Sum-rule bounds on the polarizability of HMgBr

HMgBr is linear, in the order H–Mg–Br along z. It has Mg–H = 1.68 Å and Mg–Br = 2.36 Å. Ĥ is the Coulomb Hamiltonian of 8 electrons (40 more are frozen) in 8 orbitals: 11σ² 12σ² 5π⁴ of Hartree–Fock (RHF) in aug-cc-pVDZ, and the 4 virtual combinations spanning their coupled response to an electric field along x. Its rounded integrals define a finite-basis problem, not the continuum one. Energies are in Eh, with totals counted from E(RHF) = −2772.649 Eh. The Fock levels are 11σ −0.461 (70% on Br), 12σ −0.409 (47% on H), 5π −0.405 (96% on Br), v₁ 0.085 (96% on Mg), v₂ 0.165, v₃ 0.243 and v₄ 0.309. Percentages are uncertified weights of orbitals on atoms and, below, of vectors in excitations i → a of the RHF determinant (only the largest are listed).

ψ is the lowest of 480 ¹A₁ states (in C₂v). An excited state n, at ω above it, has strength s = |⟨n|X|ψ⟩|², where X sums the electrons' coordinates. Bound α_xx = 2Σs/ω in atomic units, from the sums m_k = Σsωᵏ, which are expectation values in ψ, and a sharp floor under ω. Bounds are rounded outwards. Widths are taken from the printed bounds; other table entries, intermediate steps and diagnostics use unrounded values.

X takes ψ into 444 excited ¹B₁ states, as 33% 5π → v₂, 18% 5π → v₄ and 17% 11σ → v₁. The lowest (95% 12σ → v₁) has ω ≥ Δ = 0.287. Both ψ and Δ come from an untimed diagonalization, and are then verified. The sums are m₀ = 8.25583, m₁ = 3.59962, m₂ = 1.64342 and m₃ = 0.783304. Putting every ω at Δ gives Unsöld's α_xx ≤ 2m₀/Δ = 16.512/0.287 ≈ 57.6. The mean is a₁ = m₁/m₀ = 0.43601, so by convexity α_xx ≥ 16.512/0.43601 ≈ 37.8. With the variance b₁² = m₂/m₀ − a₁² ≈ 0.00896, the worst case is a 2×2 matrix with elements a₁, b₁ and a* that has one level at Δ. That needs a* = 0.287 + 0.00896/(0.43601 − 0.287) ≈ 0.3471, so α_xx ≤ 16.512/(0.43601 − 0.00896/0.3471) ≈ 40.3. From m₃ the true element is a₂ ≈ 0.4667, and 16.512/(0.43601 − 0.00896/0.4667) ≈ 39.61 is a lower bound again. In general the sums through m_2k fix k Lanczos steps, and α_xx = 2m₀/(a₁ − b₁²/(a₂ − b₂²/…)). As the derivatives of 1/ω alternate in sign, this is too low when cut off after a_k (Gauss), and too high when closed by the a* that puts a pole at Δ (Radau):
k | a_k | b_k | a* | α_xx ≥ | ≤ | width/middle
1 | 0.4360 | 0.09464 | 0.3471 | 37.8 | 40.3 | 6.4%
2 | 0.4667 | 0.2248 | 0.7095 | 39.61 | 39.95 | 0.85%
3 | 1.366 | 0.4284 | 0.5664 | 39.771 | 39.827 | 0.14%
4 | 0.9202 | 0.4602 | 0.8857 | 39.800 | 39.815 | 0.038%
5 | 1.437 | 0.8654 | 1.646 | 39.8079 | 39.8126 | 0.012%

The 5 steps take 0.9 ms. At k = 2, Gauss puts the rounded strengths 4.789 at 0.355 and 3.466 at 0.547, and Radau 1.975 at 0.287, 6.162 at 0.476 and 0.119 at 0.849. The uncertified spectrum's main lines are 1.11 at 0.287 (95% 12σ → v₁), 2.57 at 0.376 (67% 11σ → v₁) and 2.31 at 0.536 (63% 11σ → v₃). Radau's pole at Δ gives 34% of its bound, and the real level 19% of α_xx. The upper side has 40% of the unrounded slack. The oscillator strengths sum to 2m₁ = 7.20, against 8 active electrons.

For comparison, coupled Hartree–Fock with all electrons and all of aug-cc-pVDZ gives α_xx = 40.3 (uncertified). At a frequency ν < 0.287, 2/ω becomes 1/(ω − ν) + 1/(ω + ν). At k = 5, the ν² coefficient of α_xx lies in [269.63, 270.51], and α_xx(ν) in:
ν | k = 1 | k = 2 | k = 5
0.086 | [39.4, 42.7] | [41.60, 42.19] | [41.929, 41.944]
0.17 | [44.6, 52.4] | [48.9, 51.2] | [50.08, 50.22]
0.26 | [58.7, 125.0] | [74.2, 114.0] | [86.7, 96.8]

Changing Mg–Br from 2.36 Å, with new orbitals:
Mg–Br | Δ | m₀ | a₁ | b₁ | α_xx at k = 1 | at k = 5
2.10 Å | 0.287 | 8.166 | 0.4499 | 0.0977 | [36.3, 38.7] | [38.2807, 38.2848]
2.80 Å | 0.278 | 8.325 | 0.4124 | 0.0944 | [40.3, 43.1] | [42.4355, 42.4391]
3.20 Å | 0.254 | 8.327 | 0.3934 | 0.101 | [42.3, 46.0] | [44.8999, 44.9026]
3.80 Å | 0.210 | 8.246 | 0.3722 | 0.116 | [44.3, 50.6] | [48.330, 48.347]

So α_xx rises at each step from 2.10 Å to 3.80 Å.